Moment hierarchy for the spin-1/2 XYZ model on a bond-depleted hyperoctagon lattice, J = (1, 0.4, 0.5, 0.6), η = 0.8, Δ = 0.2

Spins 1/2 with Pauli matrices X, Y, Z sit on an infinite hyperoctagon lattice with 1/12 of its bonds removed. Its 3D cell has eight sites (A1 to A4, B1, B2, C1, C2), and B2(0,0,1) is B2 shifted by (0,0,1) cells. Each cell's eleven bonds form four symmetry classes:
class 1, J₁ = 1: A1–A2, A3–A4 (making dimers)
class 2, J₂ = 0.4: A1–B1, A2–B2(0,0,1), A3–B1(0,−1,0), A4–B2(−1,−1,0) (making three-site paths)
class 3, J₃ = 0.5: A1–C1, A2–C2, A3–C1, A4–C2(−1,0,−1) (making three-site paths)
class 4, J₄ = 0.6: B1–B2 (making dimers)
H = Σ J (XᵢXⱼ + η YᵢYⱼ + Δ ZᵢZⱼ) counts each bond once, with η = 0.8 and Δ = 0.2. Bound the ground-state energy per site, e.

Bounds and proved ranges are rounded outwards (lower ends down, upper ends up). Gaps and percentages come from the printed numbers.

Let x₁, x₂, x₃, x₄ be the means of ⟨XX⟩ over each class, y₁, y₂, y₃, y₄ those of ⟨YY⟩ over each class and z₁, z₂, z₃, z₄ those of ⟨ZZ⟩ over each class. Then e = 0.25 x₁ + 0.2 x₂ + 0.25 x₃ + 0.075 x₄ + 0.2 y₁ + 0.16 y₂ + 0.2 y₃ + 0.06 y₄ + 0.05 z₁ + 0.04 z₂ + 0.05 z₃ + 0.015 z₄. One bond splits into blocks with ZZ = −1 and 1, with levels −2, 1.6, 0, 0.4 in class 1; −0.8, 0.64, 0, 0.16 in class 2; −1, 0.8, 0, 0.2 in class 3; −1.2, 0.96, 0, 0.24 in class 4. Term by term, e ≥ −(1/4) × 2 − (1/2) × 0.8 − (1/2) × 1 − (1/8) × 1.2 = −1.5500.

Any state bounds e from above. These repeat a unit along the given cell vectors, perhaps with commuting or disjoint gates on top, so that interval arithmetic can evaluate them on the infinite lattice.
optimized unit | repeated by | e ≤
eight unentangled spins | (1,0,0) (0,1,0) (0,0,1) | −0.775 + 10⁻⁶
eight spins with 11 commuting gates exp(−iθSᶻSᶻ), one a bond, in local axes | (1,0,0) (0,1,0) (0,0,1) | −0.8936
one 16-site cluster | (1,0,0) (0,1,0) (0,0,2) | −0.8875
one 16-site cluster joined by four 4-site gates | (1,1,0) (1,0,1) (0,1,1) | −0.9029

The matrix ⟨P†Q⟩ over any list of operators is positive semidefinite in every state. A ground state averaged over symmetries keeps its energy, so entries can be equated under translations and 4 point operations, and many vanish or coincide by spin symmetries and time reversal. Optimizing over the remaining entries, or moments, is a semidefinite program, whose dual certificate is verified in interval arithmetic. Lists are centred on A1, B1 and C1, with 1 included, and reach is the sum of an operator's sites' distances from the centre, in bonds. For example, with A1, A2, B1, C1 as sites 0 to 3, the matrix's real part includes
P \ Q | X₀ | X₁ | X₂ | iZ₀Y₂ | iZ₀Y₃
X₀ | 1 | x₁ | x₂ | y₂ | y₃
X₁ | x₁ | 1 | ⟨X₁X₂⟩ | 0 | 0
X₂ | x₂ | ⟨X₁X₂⟩ | 1 | −z₂ | 0
iZ₀Y₂ | y₂ | 0 | −z₂ | 1 | ⟨Y₂Y₃⟩
iZ₀Y₃ | y₃ | 0 | 0 | ⟨Y₂Y₃⟩ | 1

rung | operators added (how many at each centre) | moments | e ≥ | relative gap to −0.9029 | seconds
1 | X, Y, Z to reach 1 (12+12+9); H's own bond strings to reach 1 (9+9+6) | 30 | −1.0034 | 11% | <0.1
2 | X, Y, Z to reach 2 (27+30+21); H's own bond strings to reach 3 (24+27+18) | 354 | −1.0034 | 11% | 0.1
3 | other Pauli strings on bonds to reach 1 (18+18+12) | 354 | −0.9607 | 6.4% | 0.1
4 | products of spins two steps apart to reach 2 (72+81+45) | 1038 | −0.9419 | 4.3% | 0.7
5 | three-spin products to reach 2 (81+81+27) | 1038 | −0.9373 | 3.8% | 0.7
6 | X, Y, Z to reach 3 (54+60+45); other Pauli strings on bonds to reach 3 (48+54+36); three-spin products to reach 3 (216+243+135) | 3420 | −0.9212 | 2.0% | 12
Three-spin products live on connected triples.

Starting from rung 5's −0.9373, each group of operators is either dropped or extended by one shell, and the extensions' gains were used to choose rung 6:
operators | e ≥ if dropped | next reach (how many) | moments | e ≥ if extended
X, Y, Z | −0.9373 | 3 (54+60+45) | 1923 | −0.9287
H's own bond strings | −0.9389 | 5 (51+57+42) | 2385 | −0.9306
other Pauli strings on bonds | −0.9373 | 3 (48+54+36) | 1722 | −0.9289
products of spins two steps apart | −0.9521 | not run | – | –
three-spin products | −0.9419 | 3 (216+243+135) | 1722 | −0.9257
Dropping products of spins two steps apart costs most, 0.0148 or 43% of that rung's gap. Of the extensions that were run, that of three-spin products gains most, 0.0116 or 34% of that rung's gap. Adding other Pauli strings on bonds gained 0.0427 at first, but none of that is lost by dropping them now.

Rung 6 raises the −1.5500 found by hand to −0.9212, with a separate certificate that isn't printed. So −0.9212 ≤ e ≤ −0.9029, which is 0.1279 to 0.1462 below the unentangled state's −0.775. Diagonalizing 16 sites with periods (1,0,0) (0,1,1) (0,1,−1) gives an uncertified −0.9101. Minimizing and maximizing a mean under rung 5 and e ≤ −0.9029 bounds it too.
symmetry-averaged mean | rung 6, uncertified | best trial state | proved range
x₁ | −0.859 | −0.911 | −0.978 to −0.529
x₂ | −0.667 | −0.753 | −0.902 to −0.206
x₃ | −0.771 | −0.825 | not run
x₄ | −0.908 | −0.951 | not run
y₁ | −0.554 | −0.498 | not run
y₂ | −0.242 | −0.154 | not run
y₃ | −0.385 | −0.262 | not run
y₄ | −0.557 | −0.414 | not run
z₁ | −0.480 | −0.463 | not run
z₂ | −0.148 | −0.126 | not run
z₃ | −0.294 | −0.229 | not run
z₄ | −0.500 | −0.400 | −0.915 to 0.048
XX on A1–A3 (2 steps) | 0.603 | not run | 0.037 to 0.891
XX on A1–B2 (2 steps) | 0.635 | not run | 0.060 to 0.888
XX on A1–A2(0,0,−1) (3 steps) | −0.597 | not run | ≤ 0.532
XX on A1–B1(0,−1,0) (3 steps) | −0.632 | not run | not run
XX on A1–B2(−1,0,0) (4 steps) | 0.636 | not run | not run

At other values of Δ, rung 5 and a state with commuting gates, its repeating unit and angles chosen afresh for each row, give these bounds, beside some of the rung's uncertified means:
Δ | e ≥ | e ≤ | relative gap | z₁ | z₂ | z₃ | z₄ | XX on A1–A3
−0.4 | −0.8062 | −0.7957 | 1.3% | −0.27 | −0.09 | −0.16 | −0.25 | 0.87
−0.2 | −0.8405 | −0.8207 | 2.4% | −0.35 | −0.12 | −0.23 | −0.37 | 0.77
0 | −0.8846 | −0.8537 | 3.6% | −0.42 | −0.14 | −0.29 | −0.48 | 0.67
0.4 | −0.9979 | −0.9390 | 6.3% | −0.53 | −0.19 | −0.41 | −0.66 | 0.49
0.6 | −1.0663 | −0.9890 | 7.8% | −0.58 | −0.23 | −0.47 | −0.72 | 0.42
1 | −1.2290 | −1.0996 | 12% | −0.69 | −0.36 | −0.60 | −0.83 | 0.29